Blume–Capel model on the ABC-stacked triangular lattice, with J₁, J₂, J₃, h and D

The infinite ABC-stacked triangular lattice consists of the integer points (x, y, z) with x − y ≡ z mod 3, with metric R² = x² + xy + y² + 4z². Each site has a spin S = 0 or ±1, and H = Σ J SᵢSⱼ + Σ D Sᵢ² − Σ h Sᵢ, counting each pair once, with couplings labelled by symmetry class.

class | R² | example | pairs per site
1 | 3 | (0,0,0) to (1,1,0) | 3
2 | 5 | (0,0,0) to (1,0,1) | 3
3 | 8 | (0,0,0) to (0,2,1) | 3

Bound the ground-state energy per site, E₀, for (J₁, J₂, J₃, h, D) = (12, 3, 1, 92, −1), (12, 8, 12, 70, 47), (20, 1, −7, 46, 39) and (10, 6, 1, 87, 2).

With spatial averages M = ⟨S⟩, Q = ⟨S²⟩ and C = ⟨SᵢSⱼ⟩, the energy per site is E = 3J₁C₁ + 3J₂C₂ + 3J₃C₃ − hM + DQ. An inequality that holds in every state of a small cluster can be averaged over all the cluster's symmetry images. That makes it a linear constraint on these moments in any configuration, periodic or not. Below, a, b, c, … are the values on a cluster's sites, in order, and brackets give the classes of their pairs. Each step adds a constraint that the last optimum violates, and minimizes E again. The steps were picked from a wider search, with the final certificate known.

For (12, 3, 1, 92, −1), E = −92M − Q + 36C₁ + 9C₂ + 3C₃. Term by term, E ≥ −141 at the moments (M, Q, C₁, C₂, C₃) = (1, 1, −1, −1, −1).
On the pair a (0,0,0), b (1,1,0) [in class 1], the integer N = a+b has ⟨N⟩ = 2M and ⟨N²⟩ = 2Q + 2C₁, so (N−1)(N−2) ≥ 0 gives L₁ = 1 − 3M + Q + C₁ ≥ 0. It was −2 at the last optimum; now linear programming gives E ≥ −239/3 at (1/3, 1, −1, −1, −1).
On (0,0,0), (1,0,1) [in class 2], (a+b)(a+b−1) ≥ 0 gives L₂ = −M + Q + C₂ ≥ 0. It was −1/3; now E ≥ −230/3 at (1/3, 1, −1, −2/3, −1).
On the sites of L₁, (a+b)(a+b−1) ≥ 0 gives L₃ = −M + Q + C₁ ≥ 0. It was −1/3; now E ≥ −145/2 at (1/2, 1, −1/2, −1/2, −1).
On (0,0,0), (0,2,1) [in class 3], (a+b)(a+b−1) ≥ 0 gives L₄ = −M + Q + C₃ ≥ 0. It was −1/2; now E ≥ −71 at (1/2, 1, −1/2, −1/2, −1/2).
On the sites of L₁, −a − b + ab ≥ −1 in all 3² states, so L₅ = 1 − 2M + C₁ ≥ 0. It was −1/2; now E ≥ −57 at (1, 1, 1, 0, 0).
On the sites of L₂, −a − b + ab ≥ −1 in all 3² states, so L₆ = 1 − 2M + C₂ ≥ 0. It was −1; now E ≥ −49 at (0, 1, −1, −1, −1).
On the octahedron a (0,0,0), b (1,1,0), c (−1,2,0), d (1,0,1), e (−1,1,1), f (0,2,1) [ab, ac, bc, de, df, ef in class 1; ad, ae, bd, bf, ce, cf in 2; af, be, cd in 3], N = a+b+c+d+e+f has ⟨N⟩ = 6M and ⟨N²⟩ = 6Q + 12C₁ + 12C₂ + 6C₃, so (N−3)(N−4) ≥ 0 gives L₇ = 2 − 7M + Q + 2C₁ + 2C₂ + C₃ ≥ 0. It was −2; now E ≥ −48 at (1, 1, 1, 1, 0).
On the sites of L₄, −a − b + ab ≥ −1 in all 3² states, so L₈ = 1 − 2M + C₃ ≥ 0. It was −1; now E ≥ −139/3 at (2/3, 1, 1/3, 1/3, 1/3).
The certificate is E + 139/3 = (100/3)L₅ + (19/3)L₆ + (4/3)L₇ + (5/3)L₈ + (7/3)(1 − Q), in which no term is negative. From above, a search of periodic cells suggests S = −1 where 2x + z ≡ 0 mod 6; otherwise S = +1 (6-site cell). Per cell SᵢSⱼ sums to 6 over 18, 6 over 18 and 6 over 18 pairs, which matches the optimum, so E₀ = −139/3.
Relative to the ordering energy (a uniformly random configuration’s energy minus this one’s), −2/3 + 139/3 = 137/3, the gap went 207%, 73%, 66%, 57%, 54%, 23%, 5.8%, 3.6%, 0, and dropping one constraint reopens it to 29% (L₅), 6.9% (L₆), 5.8% (L₇) or 3.6% (L₈). For general couplings the multipliers are (2h − 3J₁ − 12J₂ − 12J₃)/3 on L₅, (2h − 12J₁ − 3J₂ − 12J₃)/3 on L₆, (6J₁ + 6J₂ + 6J₃ − h)/3 on L₇, (3J₃ + h − 6J₁ − 6J₂)/3 on L₈ and (6J₁ + 6J₂ + 6J₃ − h − 3D)/3 on (1 − Q). Varying D alone, the proof holds for D ≤ 4/3.

For (12, 8, 12, 70, 47), E = −70M + 47Q + 36C₁ + 24C₂ + 36C₃. With L₁ to L₈, E ≥ −124/3 at (−1/3, 2/3, −1, −1, −1).
On (2,−1,0), (0,0,0), (1,1,0) [all pairs in class 1], (a+b+c)(a+b+c−1) ≥ 0 gives L₉ = −M + Q + 2C₁ ≥ 0. It was −1; now E ≥ −163/6 at (−1/6, 5/6, −1/2, −1, −1).
On the sites of L₇, N = a+b+c+d+e+f has ⟨N⟩ = 6M and ⟨N²⟩ = 6Q + 12C₁ + 12C₂ + 6C₃, so (N−1)(N−2) ≥ 0 gives L₁₀ = 1 − 9M + 3Q + 6C₁ + 6C₂ + 3C₃ ≥ 0. It was −7; now E ≥ −23/6 at (1/6, 1/6, 0, 0, 0).
The certificate is E + 23/6 = L₂ + 7L₃ + (49/2)L₄ + 3L₉ + (23/6)L₁₀. Take S = +1 where 2x + z ≡ 0 mod 6; otherwise S = 0 (6-site cell). Per cell SᵢSⱼ sums to 0 over 18, 0 over 18 and 0 over 18 pairs, which matches the optimum, so E₀ = −23/6.
Relative to the ordering energy, 94/3 + 23/6 = 211/6, the gap went 107%, 66%, 0, and dropping one constraint reopens it to 0.47% (L₂), 1.7% (L₃), 69% (L₄), 6.2% (L₉) or 66% (L₁₀). As C₁ = −L₃ + L₉, any configuration within ε of E₀ has −(1/7)ε ≤ C₁ ≤ (1/3)ε.

For (20, 1, −7, 46, 39), E = −46M + 39Q + 60C₁ + 3C₂ − 21C₃. With L₁ to L₁₀, E ≥ −49/2 at (1/2, 1/2, 0, 0, 1).
On the sites of L₇, N = d+e+f−a−b−c has ⟨N⟩ = 0 and ⟨N²⟩ = 6Q + 12C₁ − 12C₂ − 6C₃, so N(N−1) ≥ 0 gives L₁₁ = Q + 2C₁ − 2C₂ − C₃ ≥ 0. It was −1/2; now E ≥ −64/3 at (1/3, 2/3, −1/6, −1/3, 1).
On the tetrahedron a (2,−1,0), b (0,0,0), c (1,1,0), d (1,0,1) [ab, ac, bc in 1; ad, bd, cd in 2], N = a+b+c+d has ⟨N⟩ = 4M and ⟨N²⟩ = 4Q + 6C₁ + 6C₂, so N(N−1) ≥ 0 gives L₁₂ = −2M + 2Q + 3C₁ + 3C₂ ≥ 0. It was −5/6; now E ≥ −287/19 at (8/19, 11/19, 1/19, −3/19, 1).
On the sites of L₁₂, N = a+b+c+d has ⟨N⟩ = 4M and ⟨N²⟩ = 4Q + 6C₁ + 6C₂, so (N−1)(N−2) ≥ 0 gives L₁₃ = 1 − 6M + 2Q + 3C₁ + 3C₂ ≥ 0. It was −13/19; now E ≥ −497/44 at (1/4, 5/11, 3/44, −9/44, 1).
On the sites of L₄, (a−b)(a−b−1) ≥ 0 gives L₁₄ = Q − C₃ ≥ 0. It was −6/11; now E ≥ −37/4 at (1/4, 1, −1/4, −1/4, 1).
On the tetrahedron a (2,−1,0), b (0,0,0), c (1,1,0), d (1,0,1), add these lines, whose means follow the arrows:
  −(a + b + c + d) → −4M
  ab + ac + bc → 3C₁
  ad + bd + cd → 3C₂
Over 3⁴ states the least sum is −2, so L₁₅ = 2 − 4M + 3C₁ + 3C₂ ≥ 0. It was −1/2; now E ≥ −17/2 at (1/4, 3/4, −1/6, −1/6, 3/4).
The certificate is E + 17/2 = (57/4)L₁₁ + (7/2)L₁₂ + (11/2)L₁₃ + (27/4)L₁₄ + (3/2)L₁₅. Take S = −1 at (0,0,0); S = 0 at (1,1,0); otherwise S = +1, with periods (2,0,−1), (2,−2,1), (0,2,1) (4-site cell). Per cell SᵢSⱼ sums to −2 over 12, −2 over 12 and 9 over 12 pairs, which matches the optimum, so E₀ = −17/2.
Relative to the ordering energy, 26 + 17/2 = 69/2, the gap went 46%, 37%, 19%, 8.1%, 2.2%, 0, and dropping one constraint reopens it to 25% (L₁₁), 5.1% (L₁₂), 11% (L₁₃), 8.1% (L₁₄) or 2.2% (L₁₅). The simpler choice of S = +1 where y ≡ 0 mod 3; otherwise S = 0 (3-site cell) has moments (1/3, 1/3, 0, 1/9, 1/9), so the certificate's nonzero terms are L₁₂ = 1/3, L₁₄ = 2/9 and L₁₅ = 1, and it lies (7/2)·(1/3) + (27/4)·(2/9) + (3/2)·1 = 25/6 above the lower bound.

For (10, 6, 1, 87, 2), E = −87M + 2Q + 30C₁ + 18C₂ + 3C₃. With L₁ to L₁₅, E ≥ −40 at (1/2, 1, 0, 0, 1/2).
On the octahedron a (0,0,0), b (1,1,0), c (−1,2,0), d (1,0,1), e (−1,1,1), f (0,2,1), add:
  −3(a + b + c + d + e + f) → −18M
  ab + ac + bc + de + df + ef → 6C₁
  ad + ae + bd + bf + ce + cf → 6C₂
  af + be + cd → 3C₃
Over 3⁶ states the least sum is −7, so L₁₆ = 7 − 18M + 6C₁ + 6C₂ + 3C₃ ≥ 0. It was −1/2; now E ≥ −317/8 at (13/24, 7/8, 1/12, 1/12, 7/12).
On the sites of L₁₂, N = a+b+c+d has ⟨N⟩ = 4M and ⟨N²⟩ = 4Q + 6C₁ + 6C₂, so (N−2)(N−3) ≥ 0 gives L₁₇ = 3 − 10M + 2Q + 3C₁ + 3C₂ ≥ 0. It was −1/6; now E ≥ −79/2 at (1/2, 1, 0, 0, 2/3).
The certificate is E + 79/2 = (39/2)L₅ + (15/2)L₆ + L₁₆ + (3/2)L₁₇ + (1 − Q). Take S = −1 where y + 2z ≡ 0 mod 4; otherwise S = +1 (4-site cell). Per cell SᵢSⱼ sums to 0 over 12, 0 over 12 and 8 over 12 pairs, which matches the optimum, so E₀ = −79/2.
Relative to the ordering energy, 4/3 + 79/2 = 245/6, the gap went 1.2%, 0.31%, 0, and dropping one constraint reopens it to 8.6% (L₅), 2.7% (L₆), 1.2% (L₁₆) or 0.31% (L₁₇). For general couplings the multipliers are (6J₃ + 3h − 12J₁ − 18J₂)/2 on L₅, (6J₃ + 3h − 18J₁ − 12J₂)/2 on L₆, J₃ on L₁₆, (6J₁ + 6J₂ − 6J₃ − h)/2 on L₁₇ and 6J₁ + 6J₂ − 6J₃ − h − D on (1 − Q). Varying J₃ alone, the proof holds for 0 ≤ J₃ ≤ 7/6. Below 0 the structure is beaten by S = −1 at (0,0,0); otherwise S = +1, with periods (2,0,−1), (2,−2,1), (0,2,1) (4-site cell), with moments (1/2, 1, 0, 0, 1).

The searches whose results were kept took 0.3 s.